Free energy of a spin-1/2 Heisenberg cluster on a 2×4 patch of the triangular lattice

Quantum spins a, b, c, d, e, f, g, h of size 1/2 have H = ΣJ S·S′ = a·b + a·f + c·d + c·h + e·f + g·h + 2 (a·e + b·c + b·f + b·g + c·g + d·h + f·g). With ħ and Boltzmann's constant 1, bound F = −T ln Z at T = 1.

Bounds are rounded outwards (lower ones down, upper ones up), and the gaps between them come from the printed numbers.

There are 2⁸ = 256 states. With X = S(S + 1) = 3/4, the means mₙ of Hⁿ over them are m₁ = 0, m₂ = ΣJ²XX′/3 = (6×(3/4)² + 7×4×(3/4)²)/3 = 51/8 and, with six triangles, abf, aef, bcg, bfg, cdh and cgh, m₃ = (2/3)ΣΠ(JX) − ΣJ³XX′/6 = (2/3)(4×27/32 + 2×27/8) − (279/8)/6 = 15/16. Exact integer traces give the next ones as 3081/32, 225/32, 509013/256, −398265/512.

Adding angular momenta, a·(b + f) ≥ −1, 2 a·e ≥ −3/2, 2 c·(b + g) ≥ −2, 2 (b·f + b·g + f·g) ≥ −3/2, c·(d + h) ≥ −1, 2 d·h ≥ −3/2, e·f ≥ −3/4 and g·h ≥ −3/4, so H ≥ −10. Parallel spins give the ceiling 5.

Z/256 is the mean over the spectrum of φ(x) = exp(−x), whose derivatives alternate in sign. A Gauss, Radau or Lobatto rule replaces the spectrum by a few weighted nodes with the same first K moments. It fixes none, one or both of those two ends as nodes, and the others are the roots of an orthogonal polynomial. By Hermite's remainder it overestimates Z if it has a node at −10, and otherwise underestimates it.
K = 2: Radau gives (51/851) φ(−10) + (800/851) φ(51/80) ≈ 1320 + 0.5, so F ≥ −12.731.
   Radau gives (200/251) φ(−51/40) + (51/251) φ(5) ≈ 2.852 + 0.001, so F ≤ −6.593.
K = 3: Lobatto gives 0.018846 φ(−10) + 0.8201 φ(−525/698) + 0.1611 φ(5) ≈ 415.1 + 1.7 + 0.001, so F ≥ −11.578.
   Gauss, from the roots of 136x² − 20x − 867, gives 0.51455 φ((5 − √29503)/68) + 0.4854 φ((5 + √29503)/68) ≈ 5.977 + 0.036, so F ≤ −7.339.
K = 4: Radau, from the roots of 25866x² − 27485x − 149799, gives 0.005567 φ(−10) + 0.5931 φ(−1.933) + 0.4013 φ(2.996) ≈ 122.6 + 4.1 + 0.02, so F ≥ −10.388.
   Radau, from the roots of 4866x² + 11125x − 15924, gives 0.320419 φ(−3.28306) + 0.5860 φ(0.9968) + 0.09356 φ(5) ≈ 8.541 + 0.216 + 0.001, so F ≤ −7.715.
K = 5: Lobatto, from the roots of x² + 1.4384x − 3.9102, gives 0.00180855 φ(−10) + 0.39458 φ(−2.8234) + 0.5217 φ(1.385) + 0.08193 φ(5) ≈ 39.836 + 6.642 + 0.131 + 0.001, so F ≥ −9.387.
   Gauss, from the roots of x³ + 0.2361x² − 15.14x − 2.443, gives 0.1961 φ(−3.930) + 0.5797 φ(−0.1612) + 0.2242 φ(3.855) ≈ 9.98 + 0.68 + 0.005, so F ≤ −7.912.
K = 6: Radau, from the roots of x³ − 0.8618x² − 13.97x + 3.916, gives 0.0006798 φ(−10) + 0.2614 φ(−3.478) + 0.5500 φ(0.2771) + 0.1879 φ(4.063) ≈ 14.97 + 8.47 + 0.42 + 0.003, so F ≥ −8.718.
   Radau, from the roots of x³ + 3.4747x² − 7.7334x − 13.041, gives 0.1083 φ(−4.545) + 0.4891 φ(−1.241) + 0.3399 φ(2.312) + 0.06274 φ(5) ≈ 10.20 + 1.69 + 0.03 + 0.0004, so F ≤ −8.023.

Twenty traces took 0.02 s. Gaps are relative to −T ln 256 − F, which is 2.56 at the last row's midpoint, and some odd K are skipped.
K | F ≥ | F ≤ | gap
6 | −8.718 | −8.023 | 27%
7 | −8.318 | −8.069 | 9.7%
8 | −8.176 | −8.091 | 3.3%
9 | −8.124 | −8.099 | 0.98%
10 | −8.1096 | −8.1026 | 0.27%
12 | −8.10391 | −8.10356 | 0.014%
14 | −8.1036072 | −8.1035993 | 0.00031%
15 | −8.10360102 | −8.10360003 | 3.9×10⁻⁵%
For the lower bound at K = 6, the bond-by-bond floor −15 gives −10.748, and the floor −6.64 from a certified diagonalization gives −8.207.

The susceptibility has χT = tr M²e^(−H/T)/Z, with M = ΣSᶻ. The same rules bound that trace, on the spectrum weighted by M², and it is divided by the opposite bound on Z. The mean of M² over all states is ΣX/3 = 2, that of M²H is (2/9)ΣJXX′ = 5/2, and higher powers of H give 123/8, 1451/32, 8395/32, 62505/64. With K = 12:
T | F ≥ | F ≤ | χT ≥ | χT ≤
4 | −22.954 | −22.953 | 1.462 | 1.463
2 | −12.552 | −12.551 | 1.084 | 1.085
1 | −8.104 | −8.103 | 0.612 | 0.613
1/2 | −6.92 | −6.76 | 0.11 | 0.18
1/4 | −8.20 | −6.59 | 8×10⁻⁶ | no useful bound